Be³⁺ in a harmonic wire, m = 1, odd in z: a moment bootstrap for the energy, and which identities to add

An electron moves at distance r from a charge 4 fixed at the origin, and at distance ρ from the z axis. A harmonic trap centred on the origin has frequency 0 along z and 0.4 across. E is the lowest level with angular momentum 1 about the z axis that is odd in z. In atomic units
  H = −∇²/2 + V, with V = 2ρ²/25 − 4/r.
A large variational calculation gives E ≈ −0.62592 (computed), and the continuum for this symmetry starts at 0.8. The task is to prove a lower bound without a basis set.

The configurations are 0 ≤ ρ ≤ r. The lowest state is unique and has no nodes beyond those that its symmetry forces, so it is χ times a function of r and ρ, where χ = (x + iy)z. As ∇²χ = 0, ∇²(χf) = χΔf, where Δf = ∇²f + 2∇χ·∇f/χ. Then
  |∇r|² = 1, |∇ρ|² = 1, ∇r·∇ρ = ρ/r, Δr = 6/r, Δρ = 3/ρ.

Let ψ be the lowest state, ⟨X⟩ the mean of X with weight |ψ|², and g = ∇ ln(ψ/χ). For any function f, ⟨f(H − E)⟩ = 0, which after integrating by parts reads
  ⟨f|g|²/2 + f(V − E) − Δf/4⟩ = 0.
For any vector field Y, integrating by parts gives
  ⟨Y·g + div Y/2⟩ = 0,
where div includes the weight |χ|², so that div(h∇v) = ∇h·∇v + hΔv. Here Y and ∇f must stay bounded near the charges, have no jumps, and grow at most like a power, so that no boundary term is left. The bootstrap keeps a few of these identities, forgets that they come from a wave function, and allows any probability distribution of the configuration and of g that satisfies them. The bound is the lowest energy of any allowed distribution. An identity that this distribution already satisfies can't improve it alone. One that it violates may not either, if other distributions tie with it. To prove a bound, add the identities with multipliers, so that f and Y become sums, and κ multiplies the virial theorem, ⟨|g|²/2 − V′/2⟩ = 0, where V′ is the derivative of V with respect to a dilation, which multiplies each term by its degree in length. Completing the square in g gives
  ⟨f(V − E) − κV′/2 − Δf/4 + div Y/2 − |Y|²/(2(f + κ))⟩ ≤ 0, provided that f ≥ 0 and f + κ ≥ 0.
So if the function in these brackets is nowhere negative with E₀ in place of E, then (E − E₀)⟨f⟩ ≥ 0, and E ≥ E₀. “Proved” means that this was verified rigorously for all configurations by Bernstein subdivision. Proved bounds are rounded down, and the gaps and their percentages come from the bounds and E as printed. Limits are for ε → 0⁺, and a vanishing probability can still add to a mean that is large there. The distributions are rounded, so they meet even the kept identities only to within about 3% of their terms.

Each round scans a list of 17 simple identities for single additions, taking each f with its matching Y. It also looks for groups, by adding all the identities up to some degree and, if they gain, dropping the least useful in turn. It sets aside additions that gain too little, are numerically doubtful, or would bring more than 6 new identities or 17 in all. Of the rest it keeps the one with the largest estimate of ln(old gap/new gap)/(n + 1), even if another has a better bound. Here n is the number of identities added, and the gap is to the computed E. Any other additions shown are picked afterwards, and only if their bounds are worse and don't nearly tie. The tests on the distributions also come afterwards, and play no part in the choice.

Start with (1) and (2):
  (1) f = 1: ⟨|g|²⟩/2 + 2⟨ρ²⟩/25 − 4⟨1/r⟩ − E = 0.
  (2) Y = ∇r: ⟨∇r·g⟩ + 3⟨1/r⟩ = 0.
With f = 1 and Y = 1.334∇r, E ≥ −0.89 is proved, which leaves a gap of 0.26 to the computed E.
The allowed distribution with the lowest energy is about this one (computed), which no wave function has:
  probability 0.89 at r = 2, ρ = 0 (along the axis), with g = −1.33∇r
  probability 0.11 at r = 1/ε, ρ = 0 (far away, along the axis), with g = −1.33∇r

Round 1. Some of the candidate identities, tested on this distribution with E = −0.89:
  (3) Y = ρ∇ρ: ⟨ρ∇ρ·g⟩ + 2 = 0.
    Here the left side is 0 + 2.00 ≈ 2.00.
  (4) f = r²: ⟨r²|g|²⟩/2 − 7/2 − 4⟨r⟩ + 2⟨r²ρ²⟩/25 − E⟨r²⟩ = 0.
    Here the left side tends to +∞.
  (5) Y = r²∇r: ⟨r²∇r·g⟩ + 4⟨r⟩ = 0.
    Here the left side tends to −∞.
  (6) The virial theorem, from ⟨[H, G]⟩ = 0 for the generator G of dilations: ⟨|g|²⟩/2 − 2⟨1/r⟩ − 2⟨ρ²⟩/25 = 0.
    Here the left side is 0.884 − 0.890 + 0 ≈ −0.006.
  (7) f = r: ⟨r|g|²⟩/2 − 3⟨1/r⟩/2 − 4 + 2⟨rρ²⟩/25 − E⟨r⟩ = 0.
    Here the left side tends to +∞.
  (8) Y = r∇r: ⟨r∇r·g⟩ + 7/2 = 0.
    Here the left side tends to −∞.
Adding identities to those kept so far would give (computed):
  (3): E ≥ −0.705
  (4) and (5): no gain (meaning under about 1% of what is left to gain)
  (6): no gain
  (7) and (8): no gain
Keep (3). With f = 1 and Y = 1.375∇r + 0.12ρ∇ρ, E ≥ −0.706 is proved, which leaves a gap of 0.080.
The allowed distribution with the lowest energy is about this one (computed), which no wave function has:
  probability 0.81 at r = 1.57, ρ = 1.57 (perpendicular to the axis), with g = −1.38∇r − 0.19∇ρ
  probability 0.19 at r = 1/ε, ρ = 0 (far away, along the axis), with g = −1.38∇r

Round 2. Some of the candidate identities, tested on this distribution with E = −0.706:
  (9) f = ρ²: ⟨ρ²|g|²⟩/2 − 2 − 4⟨ρ²/r⟩ + 2⟨ρ⁴⟩/25 − E⟨ρ²⟩ = 0.
    Here the left side is 2.46 − 2.00 − 5.09 + 0.39 + 1.41 ≈ −2.83.
  (10) Y = ρ²∇r: ⟨ρ²∇r·g⟩ + 4⟨ρ²/r⟩ = 0.
    Here the left side is −3.13 + 5.09 ≈ 1.96.
  (6) as above.
    Here the left side is 1.18 − 1.03 − 0.16 ≈ −0.01.
  (7) as above.
    Here the left side tends to +∞.
  (8) as above.
    Here the left side tends to −∞.
Adding identities to those kept so far would give (computed):
  (9) and (10): E ≥ −0.634
  (6): no gain
  (7) and (8): E ≥ −0.698
Keep (9) and (10). Leaving one of them out would give, for example (computed):
  (9) alone: no gain
With f = 1 + 0.029ρ² and Y = (1.3334 + 0.084ρ²)∇r + 0.1562ρ∇ρ, E ≥ −0.6346 is proved, which leaves a gap of 0.0087.
The allowed distribution with the lowest energy is about this one (computed), which no wave function has:
  probability 0.51 at r = 2.16, ρ = 2.16 (perpendicular to the axis), with g = −1.52∇r − 0.3∇ρ
  probability 0.49 at r = 1/ε + 0.3, ρ = 0.3 (far away, along the axis), with g = −1.34∇r − 0.047∇ρ
  probability 0.29ε at r = ε, ρ = 0 (at the origin, along the axis), with g = −1.33∇r

Round 3. Some of the candidate identities, tested on this distribution with E = −0.6346:
  (4) as above.
    Here the left side tends to +∞.
  (5) as above.
    Here the left side tends to −∞.
  (11) Y = ρ³∇ρ: ⟨ρ³∇ρ·g⟩ + 3⟨ρ²⟩ = 0.
    Here the left side is −9.35 + 7.27 ≈ −2.08.
  (12) f = rρ²: ⟨rρ²|g|²⟩/2 − 2⟨r⟩ − 5⟨ρ²/r⟩/2 − 4⟨ρ²⟩ + 2⟨rρ⁴⟩/25 − E⟨rρ²⟩ = 0.
    Here the left side tends to −∞.
  (13) Y = rρ²∇r: ⟨rρ²∇r·g⟩ + 9⟨ρ²⟩/2 = 0.
    Here the left side tends to −∞.
  (6) as above.
    Here the left side is 1.29 − 1.05 − 0.19 ≈ 0.05.
  (7) as above.
    Here the left side tends to +∞.
  (8) as above.
    Here the left side tends to −∞.
Adding identities to those kept so far would give (computed):
  (4) and (5): E ≥ −0.6343
  (11): E ≥ −0.6286
  (12) and (13): no gain
  (6): E ≥ −0.6339
  (7) and (8): E ≥ −0.6343
Keep (11). With f = 1 + 0.008ρ² and Y = (1.33334 + 0.055ρ²)∇r + (0.1382ρ − 0.0032ρ³)∇ρ, E ≥ −0.6287 is proved, which leaves a gap of 0.0028.

Round 4. Some of the candidate identities:
  (14) f = r³: ⟨r³|g|²⟩/2 − 6⟨r⟩ − 4⟨r²⟩ + 2⟨r³ρ²⟩/25 − E⟨r³⟩ = 0.
  (15) Y = r³∇r: ⟨r³∇r·g⟩ + 9⟨r²⟩/2 = 0.
Adding identities to those kept so far would give (computed):
  (6): E ≥ −0.62858
  (14) and (15): E ≥ −0.62782
  (7) and (8): E ≥ −0.62847
Keep (14) and (15). Leaving one of them out would give, for example (computed):
  (14) alone: E ≥ −0.62819
With f = 1 − 0.0005ρ² + 0.00018r³ and Y = (1.3334 + 0.043ρ² + 0.0002r³)∇r + (0.13075ρ − 0.0041ρ³)∇ρ, E ≥ −0.62789 is proved, which leaves a gap of 0.0020.
The allowed distribution with the lowest energy is about this one (computed), which no wave function has:
  probability 0.6399995 at r = 2.34, ρ = 2.02 (at 60° to the axis), with g = −1.51∇r − 0.23∇ρ
  probability 0.36 at r = 2.7, ρ = 0 (along the axis), with g = −1.33∇r
  probability 0.0000005 at r = 34, ρ = 34 (perpendicular to the axis), with g = −7.86∇r + 20.9∇ρ
  probability 3.9ε³ at r = 1/ε, ρ = 0 (far away, along the axis), with g = −1.11∇r
  probability 0.12ε at r = ε, ρ = 0 (at the origin, along the axis), with g = −1.33∇r

Round 5. Some of the candidate identities, tested on this distribution with E = −0.62789:
  (8) as above.
    Here the left side is −3.85 + 3.50 ≈ −0.35.
  (7) as above.
    Here the left side is 3.06 − 0.79 − 4.00 + 0.49 + 1.55 ≈ 0.31.
  (16) Y = rρ∇ρ: ⟨rρ∇ρ·g⟩ + 2⟨r⟩ + ⟨ρ²/r⟩/2 = 0.
    Here the left side is −4.63 + 4.94 + 0.56 ≈ 0.87.
  (6) as above.
    Here the left side is 1.26 − 1.05 − 0.21 ≈ 0.00.
Adding identities to those kept so far would give (computed):
  (8): E ≥ −0.62778
  (6), (7), (8) and (16): E ≥ −0.62599
  (7) and (8): E ≥ −0.62751
Keep (6), (7), (8) and (16). Leaving one of them out would give, for example (computed):
  (7), (8) and (16) alone: E ≥ −0.62643
  (6), (7) and (8) alone: E ≥ −0.62751
With f = 1 + 0.0771r + 0.001548ρ² + 0.000039r³, Y = (1.39957 + 0.145r + 0.0165ρ² − 0.00002r³)∇r + (0.05796ρ + 0.04rρ − 0.000905ρ³)∇ρ and κ = 0.041, E ≥ −0.625997 is proved, which leaves a gap of 0.000077.
One more round was tried, but did not end in a better proved bound.

With 12 identities, the gap is 0.029% of the first one, and 0.0054% of the binding energy.